Raising a lower bound a few Pauli strings at a time: 10 electrons in 8 orbitals of hydroxyacetone with its C2–C4–O5–H11 dihedral at 90°

Hydroxyacetone (C₃H₆O₂, SMILES CC(=O)CO, with its heavy atoms numbered from the left), turned about its C4–O5 bond so that the dihedral C2–C4–O5–H11 is 90° (from 4°). Bond lengths in Å: C4–O5 1.40; C4–H9 1.10; O5–H11 0.97. We keep 10 electrons in 8 delocalized RHF/6-31G* orbitals, named by their main parts, and freeze the other 30. Filled in the mean field: 1 = σ(C4–O5) + σ(O5–H11) + sp(O5), 2 = σ(C4–O5) − σ(O5–H11) + σ(C4–H9), 3 = σ(C4–O5) − σ(O5–H11) − σ(C4–H9), 4 = σ(O5–H11) − sp(O5), 5 = p(O5). Empty: 6 = σ*(O5–H11) − σ*(C4–O5), 7 = σ*(C4–H9), 8 = σ*(O5–H11) + σ*(C4–O5) + σ*(C4–H9).

We keep only the states in which each of the orbital pairs (1, 6), (2, 8) and (3, 7) holds one up and one down electron. Orbitals 4 and 5 stay full. Each electron is then a qubit, which is 0 in the first orbital of its pair and 1 in the second. Qubits 1, 2 and 3 are the pairs' up electrons, and 4, 5 and 6 their down electrons. Leaving out states can only raise the energy, so a lower bound for these qubits is not one for the whole active space. In Pauli strings, with rounded coefficients in millihartree and without its constant or any very small terms, H is defined as the average of this sum and its image under the exchange of qubits 1 ↔ 4, 2 ↔ 5 and 3 ↔ 6:
−136 X1 − 1407 Z1 + 103 X2 − 914 Z2 − 71 X3 − 866 Z3 − 18 X1X2 − 6 X1Z2 + 52 Y1Y2 − 7 Z1X2 − 55 Z1Z2 + 8 X1X3 + 49 X1Z3 − 13 Y1Y3 + 4 Z1X3 + 3 Z1Z3 + 97 X1X4 + 62 X1Z4 + 31 Z1Z4 − 122 X1X5 − 19 X1Z5 − 69 Z1X5 − 6 Z1Z5 + 43 X1X6 + 50 X1Z6 + 31 Z1X6 + 30 Z1Z6 + 7 X2X3 − 3 X2Z3 + 47 Y2Y3 + 21 Z2X3 − 56 Z2Z3 + 95 X2X5 + 20 X2Z5 + 16 Z2Z5 − 103 X2X6 − 45 X2Z6 + 14 Z2X6 − 18 Z2Z6 + 93 X3X6 + 30 Z3Z6

E₀ is the lowest eigenvalue of this H. Its energy is linear in the moments, the expectation values of Pauli strings. As H is real, we can take the state to be real, so that strings with an odd number of Y's have moment zero. We also average the state over the exchange, so that a string and its image have the same moment. Minimizing ⟨H⟩ over all values of the moments that meet a chosen set of necessary conditions is a semidefinite program, and gives a lower bound (the moment or sum-of-squares hierarchy, or bootstrap).

The conditions that we impose are:
- Box bounds: every moment is within ±1.
- The square O†O has ⟨O†O⟩ ≥ 0 for every real combination O of the operators in a chosen basis, so that their moment matrix ⟨A†B⟩ is positive semidefinite. The basis can hold 1 and any string on one or two qubits, times i if it has an odd number of Y's. Products follow from X² = Y² = Z² = 1, XY = iZ, YZ = iX and ZX = iY. A moment enters the program when it first appears in H or in a condition, so a larger basis can bring new unknowns. So we test a candidate on the known part of its matrix, leaving out the operators whose products with it are new moments.

This H is small enough to diagonalize, so we do that first. To make a trial state, we take the main kets of the exact lowest state, and optimize and round their amplitudes. This trial state, which we don't normalize, gives an upper bound. Its kets give the qubits in order, with Z = 1 on 0 and Z = −1 on 1.
ψ = 500|000000⟩ − 26|001001⟩ − 23|010010⟩ − 17|100100⟩ + 14|001010⟩ + 14|010001⟩ + 13|010100⟩ + 13|100010⟩ + 5|110000⟩ − 5|001100⟩ + 5|000110⟩ − 5|100001⟩ + 2|011000⟩ + 2|000011⟩ + 2|011011⟩ + |110110⟩ + |101101⟩
Its energy is U ≈ −3231.764, and its correlation energy, counted from its first ket, is 20. By the gap we mean U minus the lower bound, and by a gain or loss a rise or fall of the lower bound. We also use E₀ to judge our progress and decide when to stop.

We start with these operators in the basis:
Basis: 1
The bound is then −4840.

At each step we look for single operators or small groups that would rule out the current minimizer, and shortlist them, mainly by cheap estimates that use ψ. We try each candidate by solving again, and keep the one that raises the bound most per operator. Those that we show or work through are picked afterwards: the winner, and a sample that favours large gains and violations. Choices are made before rounding, and ties or very near ties are broken arbitrarily. Gains, losses and computed bounds follow from the rounded gaps, so a very small gain or loss shows as zero. Moments, matrix entries, weights and other diagnostics are each rounded from unrounded values, so they can disagree in the last digits, or show as zero when small. Numbers are computed in floating point unless they are called proved. Proved bounds are rounded outwards, and the windows between them come from the printed numbers, as do percentages. By the minimizer we mean the optimal moments, taken near their analytic centre if they aren't unique.

The dual solution is a certificate: it writes ⟨H⟩ as the bound plus nonnegative terms, such as weighted squares. A term's slack is its value in ψ, so the slacks add up to the gap and show where the bound, or ψ, falls short. In a tight certificate, an operator's square can therefore have a large weight only if the operator nearly annihilates ψ. A certificate's split into squares isn't unique, so squares that we quote in different places can come from different splits. In tables, O combines the new operators, and perhaps some already in the basis, so that its square has a negative average at the minimizer.

Step 1. The gap is 1608. We try 13 candidates, and show 7.
Terms with most slack, taking at most one from each block: 136(1 − ⟨X1⟩) has 136; 122(1 − ⟨X1X5⟩) has 116; 103(1 + ⟨X2⟩) has 103.
The off-diagonal moments that lower the minimizer's energy most, relative to ψ, are ⟨X1⟩ = 1 (0.00 in ψ; coefficient −136 in ⟨H⟩, counting every term with this moment), ⟨X1X5⟩ = 1 (0.05 in ψ; coefficient −122 in ⟨H⟩) and ⟨X2⟩ = −1 (0.00 in ψ; coefficient 103 in ⟨H⟩).
add | O | ⟨O†O⟩ | in ψ | gain
X1, X2, Z4 | X1 − X2 + Z4 − 1 | −8.0 | 2.0 | 298
X1, X2, X6 | X1 − X2 + X6 − 1 | −8.0 | 3.8 | 178
X1, X5 | X1 − X5 − 1 | −3.0 | 2.9 | 177
X1, X1X2, X1Z4 | X1 + X1X2 − X1Z4 − 1 | −8.0 | 2.0 | 298
X1, X1X2, X1X5 | X1 + X1X2 + X1X5 − 1 | −8.0 | 3.7 | 207
X1, X1X2, X1X6 | X1 + X1X2 − X1X6 − 1 | −8.0 | 3.8 | 178
X1, X1X2, X1Z6 | X1 + X1X2 − X1Z6 − 1 | −8.0 | 2.0 | 226
We keep X1, X2 and Z4. The new certificate has X1 in the square of Z4 + 0.55 X1 − 0.27 X2 − 1.82, with weight 64, and its cross terms with X1 supply −128 of the coefficient −136 of ⟨X1⟩ in ⟨H⟩.

Step 2. The gap is 1310. We try 29 candidates, and show 9.
(a) The minimizer has ⟨X1⟩ = 1 (0.00 in ψ; coefficient −136 in ⟨H⟩), ⟨X1Z3⟩ = −1 (0.00 in ψ; coefficient 49 in ⟨H⟩) and ⟨Z3⟩ = 1. For O = X1 + Z3 − 1,
⟨O†O⟩ = 3 + 2⟨X1Z3⟩ − 2⟨X1⟩ − 2⟨Z3⟩ = 3.00 − 2.00 − 2.00 − 2.00 = −3.00, against 1.0 in ψ.
Adding Z3 would constrain ⟨Z1Z6⟩, ⟨X1Z3⟩, ⟨Z3⟩ and ⟨X2Z3⟩, whose box-bound terms have slack 60 + 49 + 6 + 3 = 118. It gains 161.
(b) The minimizer has ⟨X1Z6⟩ = −1 (0.00 in ψ; coefficient 50 in ⟨H⟩). For O = X1 + Z6 − 1,
⟨O†O⟩ = 3 + 2⟨X1Z6⟩ − 2⟨X1⟩ − 2⟨Z3⟩ = 3.00 − 2.00 − 2.00 − 2.00 = −3.00, against 1.0 in ψ.
Adding Z6 would constrain ⟨X1Z6⟩, ⟨X2Z6⟩, ⟨Z3⟩ and ⟨Z1Z3⟩, whose box-bound terms have slack 50 + 45 + 6 + 6 = 107. It gains 138.
Gains from other candidates: X3 → 78; Z3, X4 and Z6 → 373; Z3 and X5 → 259; X5 → 83; X6 → 123; X1Z6 → 97; X2X4 → 128.
We keep Z3. To see why Z3 and the constant go together, note that Z3|000000⟩ = |000000⟩. So this ket of ψ is annihilated by Z3 − 1. Its square averages to 0.014 in ψ, against 1.0 for Z3 alone. The new certificate has Z3 in the square of Z3 + 0.06 X1 + 0.04 Z4 − 1.08 + …, with weight 402, and its cross terms with Z3 supply all of the coefficient 49 of ⟨X1Z3⟩ in ⟨H⟩.

Step 3. The gap is 1149. We try 29 candidates, and show 8.
Terms with most slack: 122(1 − ⟨X1X5⟩) has 116; 103(1 − ⟨X2X6⟩) has 97.
Off the diagonal, the energy is lowered most by ⟨X1X5⟩ = 1 (0.05 in ψ; coefficient −122 in ⟨H⟩), ⟨X2X6⟩ = 1 (0.05 in ψ; coefficient −103 in ⟨H⟩) and ⟨X1X4⟩ = −1 (−0.07 in ψ; coefficient 97 in ⟨H⟩).
The minimizer has ⟨X2X6⟩ = 1 (0.05 in ψ; coefficient −103 in ⟨H⟩) and ⟨Z1Z6⟩ = 1.00. For O = Z3 − 0.7 Z4 − 0.7 iY3X5,
⟨O†O⟩ = 1.98 − 1.4⟨Z1Z6⟩ − 1.4⟨X2X6⟩ = 1.98 − 1.40 − 1.40 = −0.82, against 0.52 in ψ.
Adding iY3X5 would constrain ⟨X2X6⟩, whose box-bound term has slack 97. It gains 96.
Other candidates:
add | O | ⟨O†O⟩ | in ψ | gain
iY3, Z3X5 | iY3 − 0.9 Z3 − 0.9 Z3X5 | −2.3 | 2.5 | 120
X4, X6, Z6 | X2 − 0.9 X6 − 0.7 X4 − 0.5 Z6 + 0.9 | −6.5 | 2.3 | 304
X5 | Z4 − 0.9 X5 − 0.9 | −2.3 | 0.83 | 98
X6 | Z4 + X6 − 1 | −3.0 | 1.0 | 108
Z6 | Z4 + Z6 − 1 | −3.0 | 1.0 | 169
X2X6 | X2X6 − 0.9 X2 − 0.9 | −2.3 | 2.5 | 29
Z4X6 | Z4 − Z4X6 − 1 | −3.0 | 1.0 | 8
We keep Z6. Note that Z6|000000⟩ = |000000⟩. So this ket of ψ is annihilated by Z6 − 1. Its square averages to 0.014 in ψ, against 1.0 for Z6 alone. The new certificate has Z6 in the square of Z6 + 0.13 X1 − 0.12 X2 − 0.99 + …, with weight 193, and its cross terms with Z6 supply all of the coefficient −45 of ⟨X2Z6⟩ in ⟨H⟩.

Step 4. The gap is 980. We try 30 candidates, and show 8.
(a) The minimizer has ⟨X1X5⟩ = 1 (0.05 in ψ; coefficient −122 in ⟨H⟩) and ⟨Z1Z3⟩ = 1.00. For O = Z4 − 0.7 Z6 − 0.7 iX2Y4,
⟨O†O⟩ = 1.98 − 1.4⟨Z1Z3⟩ − 1.4⟨X1X5⟩ = 1.98 − 1.40 − 1.40 = −0.82, against 0.53 in ψ.
Adding iX2Y4 would constrain ⟨X1X5⟩, whose box-bound term has slack 116. It gains 117.
(b) The minimizer has ⟨X1Z5⟩ = 1 (0.00 in ψ; coefficient −19 in ⟨H⟩), ⟨X1Z3⟩ = −0.88 (0.00 in ψ; coefficient 49 in ⟨H⟩) and ⟨Z2Z6⟩ = 1. For O = X1 + Z3 − Z5,
⟨O†O⟩ = 3 + 2⟨X1Z3⟩ − 2⟨X1Z5⟩ − 2⟨Z2Z6⟩ = 3.00 − 1.76 − 2.00 − 2.00 = −2.76, against 1.0 in ψ.
Adding Z5 would constrain ⟨X2Z5⟩, ⟨X1Z5⟩ and ⟨Z2⟩, whose box-bound terms have slack 20 + 19 + 7 = 46. It gains 42.
Gains from other candidates: Z1 → 71; X3 → 105; X2X4 → 114; X2X6 → 96; iY3X5 → 95; X3Z6 → 52.
We keep iX2Y4. The new certificate has iX2Y4 in the square of Z4 − 0.09 iX2Y4 − 0.05 X2 − 0.99 + …, with weight 712, and its cross terms with iX2Y4 supply all of the coefficient −122 of ⟨X1X5⟩ in ⟨H⟩.

Step 5. The gap is 863. We try 30 candidates, and show 11.
(a) The minimizer has ⟨X1Z5⟩ = 1 (0.00 in ψ; coefficient −19 in ⟨H⟩), ⟨X1Z3⟩ = −0.88 (0.00 in ψ; coefficient 49 in ⟨H⟩) and ⟨Z2Z6⟩ = 1. For O = X1 + Z3 − Z5,
⟨O†O⟩ = 3 + 2⟨X1Z3⟩ − 2⟨X1Z5⟩ − 2⟨Z2Z6⟩ = 3.00 − 1.76 − 2.00 − 2.00 = −2.76, against 1.0 in ψ.
Adding Z5 would constrain ⟨X2Z5⟩, ⟨X1Z5⟩ and ⟨Z2⟩, whose box-bound terms have slack 20 + 19 + 7 = 46. It gains 42.
(b) The minimizer has ⟨X3⟩ = 1 (0.00 in ψ; coefficient −71 in ⟨H⟩), ⟨Z1X3⟩ = −1 (0.00 in ψ; coefficient 4 in ⟨H⟩) and ⟨Z1⟩ = 1.00. For O = Z4 + X6 − 1,
⟨O†O⟩ = 3 + 2⟨Z1X3⟩ − 2⟨Z1⟩ − 2⟨X3⟩ = 3.00 − 2.00 − 2.00 − 2.00 = −3.00, against 1.0 in ψ.
Adding X6 would bring in the new moment ⟨X3Z6⟩, and constrain ⟨X2X6⟩, ⟨X3⟩, ⟨X1X6⟩ and ⟨Z1X3⟩, whose box-bound terms have slack 97 + 71 + 42 + 4 = 214. It gains 109.
Gains from other candidates: Z1 → 71; iX1Y4 → 96; X2X6 → 95; iX2Y6 → 104; iY3X5 → 95; iX3Y6 → 85; iY3X6 → 86; Z3X6 → 52; Z4X6 → 67.
We keep X6.

Step 6. The gap is 754. We try 29 candidates, and show 8.
Terms with most slack: the square of X6 − 0.76 X2 + 0.64 Z6 − 0.93 + … with weight 70 has 113; 97(1 + ⟨X1X4⟩) has 91.
Off the diagonal, the energy is lowered most by ⟨X2X6⟩ = 1.00 (0.05 in ψ; coefficient −103 in ⟨H⟩), ⟨X1X4⟩ = −1 (−0.07 in ψ; coefficient 97 in ⟨H⟩), ⟨X2X5⟩ = −1 (−0.09 in ψ; coefficient 95 in ⟨H⟩) and ⟨X3X6⟩ = −1 (−0.10 in ψ; coefficient 93 in ⟨H⟩).
add | O | ⟨O†O⟩ | in ψ | gain
Z1 | Z1 − X2 + X6 | −3.0 | 2.9 | 101
Z2, Z5, Z2Z5 | Z2 + Z5 − Z2Z5 − 1 | −8.0 | 0.03 | 116
X3 | X3 + 0.9 X1 + 0.9 X2 | −2.3 | 2.7 | 44
iX1Y4 | Z4 − 0.7 Z3 + 0.7 iX1Y4 | −0.81 | 0.50 | 87
iZ1Y6 | Z6 + iZ1Y6 − 0.7 Z4 + 0.7 X6 | −1.9 | 0.21 | 104
X3Z4 | Z4 − X3Z4 − 1.4 | −1.8 | 1.2 | 29
iX3Y6 | Z6 + 0.7 iX3Y6 − 0.7 | −0.82 | 0.45 | 87
iY3X6 | Z3 + 0.7 iY3X6 − 0.7 | −0.82 | 0.45 | 87
We keep iZ1Y6. Note that iZ1Y6|000000⟩ = −X6|000000⟩. So this ket of ψ is annihilated by iZ1Y6 + X6. Its square averages to 0.022 in ψ, against 1.0 for iZ1Y6 alone. The new certificate has iZ1Y6 in the square of X6 + 0.96 iZ1Y6 − 0.25 X2 + 0.1 Z6 + …, with weight 165, and its cross terms with iZ1Y6 supply all of the coefficient 31 of ⟨Z1X6⟩ in ⟨H⟩.

Step 7. The gap is 650. We try 29 candidates, and show 10.
add | O | ⟨O†O⟩ | in ψ | gain
Z1 | Z1 + Z4 − 1 | −3.0 | 1.0 | 69
X3 | X1 + X3 + X6 | −2.7 | 2.8 | 80
Z5 | Z5 − 0.8 Z4 − 0.7 X1 + 0.6 X2 | −2.5 | 0.89 | 62
iX1Y4 | Z4 − 0.7 Z6 + 0.7 iX1Y4 | −0.81 | 0.50 | 91
X3X6 | Z3 − X3X6 − 1.4 | −1.6 | 0.89 | 81
iX3Y6 | Z6 + 0.7 iX3Y6 − 0.7 | −0.81 | 0.45 | 81
iY3X6 | Z3 + 0.7 iY3X6 − 0.7 | −0.81 | 0.45 | 81
Y4Y5 | Z4 − Y4Y5 − 1.4 | −1.6 | 1.1 | 46
iZ4Y6 | X6 + iZ1Y6 + iZ4Y6 | −2.9 | 1.0 | 85
Z5X6 | Z5X6 − 0.7 X6 + 0.7 | −0.88 | 0.59 | 22
We keep iX1Y4.

Step 8. The gap is 559. We try 29 candidates, and show 12.
Terms with most slack: 95(1 + ⟨X2X5⟩) has 86; 93(1 + ⟨X3X6⟩) has 83; 31(1 + ⟨Z1Z4⟩) has 62.
(a) The minimizer has ⟨X3X6⟩ = −1 (−0.10 in ψ; coefficient 93 in ⟨H⟩) and ⟨Z3⟩ = 0.99. For O = Z6 + 0.7 iX3Y6 − 0.7,
⟨O†O⟩ = 1.98 + 1.4⟨X3X6⟩ − 1.4⟨Z3⟩ = 1.98 − 1.40 − 1.39 = −0.81, against 0.45 in ψ.
Adding iX3Y6 would bring in the new moments ⟨Y3Y6⟩, ⟨Y1Y3X4X6⟩ and ⟨Y1Y3X5X6⟩, and constrain ⟨X3X6⟩, whose box-bound term has slack 83. It gains 82.
(b) The minimizer has ⟨Z1Z4⟩ = −1 (1.00 in ψ) and ⟨Z1⟩ = 0.98. For O = Z1 + Z4 − 1,
⟨O†O⟩ = 3 + 2⟨Z1Z4⟩ − 4⟨Z1⟩ = 3.00 − 2.00 − 3.92 = −2.92, against 1.0 in ψ.
Adding Z1 would bring in the new moment ⟨Y1Y4⟩, and constrain ⟨Z1Z4⟩ and ⟨Z1X2⟩, whose box-bound terms have slack 62 + 7 = 69. It gains 70.
Gains from other candidates: Z2, X3 and Z5 → 201; Z2, X5 and Z5 → 131; X3 → 80; Z5 → 63; iY2X3 → 49; X3X6 → 78; X3X6 and Z5X6 → 114; Y4Y5 → 45; Y5Y6 → 43; iY5Z6 → 44.
We keep iX3Y6.

Step 9. The gap is 477. We try 30 candidates, and show 8.
Off the diagonal, the energy is lowered most by ⟨X2X5⟩ = −1 (−0.09 in ψ; coefficient 95 in ⟨H⟩), ⟨Y1Y2⟩ = −1 (−0.02 in ψ; coefficient 52 in ⟨H⟩), ⟨Y2Y3⟩ = −1 (−0.01 in ψ; coefficient 47 in ⟨H⟩) and ⟨X1X6⟩ = −0.88 (−0.02 in ψ; coefficient 43 in ⟨H⟩).
add | O | ⟨O†O⟩ | in ψ | gain
Z1 | Z1 + Z4 − 1 | −2.9 | 1.0 | 71
Z2, X3, Z5 | Z2 + Z5 + 0.8 X3 + 0.8 X6 | −5.4 | 5.1 | 131
Z5 | Z5 − 0.8 X1 − 0.8 Z4 | −1.5 | 0.70 | 65
Z5, iZ4Y6, iX5Y6 | iX5Y6 + 0.9 Z6 − 0.8 Z5 − 0.5 iZ4Y6 | −3.2 | 1.3 | 216
Z1Z4 | Z4 − Z1Z4 − 1 | −2.9 | 1.0 | 66
Y2Y3 | Z3 − Y2Y3 − 1.4 | −1.6 | 1.1 | 37
X3X6 | Z3 − X3X6 − iX3Y6 − 1 | −0.55 | 0.030 | 4
iZ4Y6 | X6 + iZ1Y6 + iZ4Y6 | −2.8 | 1.0 | 83
We keep iZ4Y6. Note that iZ4Y6|000000⟩ = −X6|000000⟩. So this ket of ψ is annihilated by iZ4Y6 + X6. Its square averages to 0.022 in ψ, against 1.0 for iZ4Y6 alone. The new certificate has iZ4Y6 in the square of X6 + 0.67 iZ4Y6 + 0.27 iZ1Y6 + 0.24 Z3 + …, with weight 126.

Step 10. The gap is 394. We try 29 candidates, and show 9.
Terms with most slack: 95(1 + ⟨X2X5⟩) has 86; 52(1 + ⟨Y1Y2⟩) has 51.
(a) The minimizer has ⟨X1Z5⟩ = 1 (0.00 in ψ; coefficient −19 in ⟨H⟩), ⟨X1Z3⟩ = −0.84 (0.00 in ψ; coefficient 49 in ⟨H⟩) and ⟨Z2Z6⟩ = 1. For O = Z5 − 0.9 X1 − 0.9 Z3,
⟨O†O⟩ = 2.62 − 1.8⟨X1Z5⟩ − 1.8⟨Z2Z6⟩ + 1.62⟨X1Z3⟩ = 2.62 − 1.80 − 1.80 − 1.36 = −2.34, against 0.84 in ψ.
Adding Z5 would constrain ⟨Z2X3⟩, ⟨X2Z5⟩, ⟨X1Z5⟩, ⟨Z2⟩ and 2 more, whose box-bound terms have slack 21 + 20 + 19 + 7 + 1 = 68. It gains 72.
(b) The minimizer has ⟨Z2Z5⟩ = −1 (0.99 in ψ), ⟨X1Z2⟩ = 1 (0.00 in ψ; coefficient −6 in ⟨H⟩) and ⟨Z2Z3⟩ = 1. For O = X1 − Z2 + Z3 − Z5,
⟨O†O⟩ = 4 − 2⟨X1Z2⟩ + 2⟨X1Z3⟩ − 2⟨X1Z5⟩ − 2⟨Z2Z3⟩ + 2⟨Z2Z5⟩ − 2⟨Z2Z6⟩ = 4.00 (diagonal) − 11.68 (cross terms) = −7.68, against 2.0 in ψ.
Adding Z2 and Z5 would bring in the new moment ⟨Y1Y5⟩, and constrain ⟨Z2Z5⟩, ⟨Z2X3⟩, ⟨X2Z5⟩, ⟨X1Z5⟩ and 5 more, whose box-bound terms have slack 32 + 21 + 20 + 19 + 28 = 120. They gain 125, and separately they gain 29 and 72.
Gains from other candidates: Z2 → 29; X1Z2 and X1Z5 → 66; iZ2Y3 → 29; Z2X4 → 18; iZ2Y6 → 38; iZ4Y5 → 41; iZ5Y6 → 41.
We keep Z5. Note that Z5|000000⟩ = |000000⟩. So this ket of ψ is annihilated by Z5 − 1. Its square averages to 0.015 in ψ, against 1.0 for Z5 alone. The new certificate has Z5 in the square of Z5 − 0.05 Z6 + 0.02 X6 − 0.87 + …, with weight 523, and its cross terms with Z5 supply all of the coefficient 21 of ⟨Z2X3⟩ in ⟨H⟩.

Steps 11 to 24, showing only what we keep:
step | gap | add | O | ⟨O†O⟩ | in ψ | gain
11 | 322 | iX2Y5 | iX2Y5 + 0.7 Z5 + 0.7 iX2Y4 | −0.82 | 1.8 | 105
12 | 216.7 | iX5Y6 | Z5 − Z6 − iX5Y6 | −2.9 | 1.0 | 61.9
13 | 154.8 | Z2 | Z2 + Z5 − 1 | −3.0 | 1.0 | 51.1
14 | 103.7 | iX4Y5 | Z4 − 0.8 Z5 − 0.8 iX4Y5 | −1.1 | 0.68 | 40.9
15 | 62.8 | X4 | iZ4Y6 − 0.7 X4 − 0.7 iZ1Y6 | −0.82 | 0.58 | 25.4
16 | 37.4 | iX3Y5 | Z5 − 0.2 iX3Y5 − 1 | −0.048 | 0.033 | 9.8
17 | 27.64 | iY6 | iZ4Y6 − 0.9 iY6 − 0.3 X4 | −0.092 | 0.11 | 10.25
18 | 17.39 | iX3Y4 | Z4 + 0.2 iX3Y4 + 0.1 iX1Y4 − 0.1 iX2Y4 − 1 | −0.015 | 0.037 | 2.96
19 | 14.43 | iX1Y5 | Z5 − 0.1 iX1Y5 + 0.1 iX2Y5 − 0.1 iX3Y5 − 1 | −0.0068 | 0.0055 | 2.50
20 | 11.93 | iY1 | X1 + iY1 + 0.6 Z3 + 0.6 Z6 − 1.2 | −0.090 | 0.026 | 2.60
21 | 9.33 | iY2 | X2 + 0.9 iY2 + 0.9 Z3 − 0.9 Z4 | −0.14 | 0.041 | 2.88
22 | 6.45 | iY5X6 | Z5 − Z6 − iX5Y6 + iY5X6 | −0.23 | 0.010 | 2.67
23 | 3.78 | iY4 | X4 + iY4 − iY6 − 0.9 X6 | −0.20 | 0.019 | 1.14
24 | 2.638 | X5 | X2 + iY2 + 0.1 X5 + 0.1 iX3Y6 + 0.06 iY4 − 0.06 X6 | −0.0064 | 0.011 | 0.853

With 26 operators added, the bound is −3233.549 and the gap is 1.785. We stop here to keep the program small.

Putting every allowed operator into the basis would leave a gap of 0.151.

To see which of the first 18 choices still matter, we take each out of the final basis in turn:
operators | gain when added | loss if removed now
X1, X2, Z4 | 298 | 116.1
Z3 | 161 | 60.1
Z6 | 169 | 72.5
iX2Y4 | 117 | 0.089
X6 | 109 | 12.49
iZ1Y6 | 104 | 62.0
iX1Y4 | 91 | 0.145
iX3Y6 | 82 | 5.27
iZ4Y6 | 83 | 61.5
Z5 | 72 | 37.3
iX2Y5 | 105 | 2.30
iX5Y6 | 61.9 | 3.42
Z2 | 51.1 | 41.2
iX4Y5 | 40.9 | 0.577
X4 | 25.4 | 2.02
iX3Y5 | 9.8 | 3.13
iY6 | 10.25 | 1.59
iX3Y4 | 2.96 | 0.045

The sum-of-squares certificate for the conditions that we chose, rounded to rational numbers and verified in exact arithmetic, proves E₀ ≥ −3233.550. These are some of its main squares:
weight | operator | slack
423 | X1 + iY1 + 0.09 X4 − 0.13 + … | 0.12
328 | Z5 − 0.36 iY5X6 + 0.33 iX5Y6 − 1.23 + … | 0.52
315 | Z6 − 0.36 iY5X6 + 0.35 iX5Y6 − 0.85 + … | 0.21
157 | Z4 − 0.23 iY2 − 0.23 X2 − 1.08 + … | 0.08
82 | X2 + 0.98 iY2 − 0.18 X6 − 0.13 iY6 + … | 0.20
73 | iY6 − 0.44 iZ1Y6 − 0.41 iZ4Y6 + 0.15 X6 + … | 0.38

With the trial state, we have proved −3233.550 ≤ E₀ ≤ −3231.764, a window of 1.786, or 8.9% of ψ's correlation energy. Our earlier diagonalization gave E₀ ≈ −3231.915, so the lower bound is off by 1.635 and the upper by 0.151.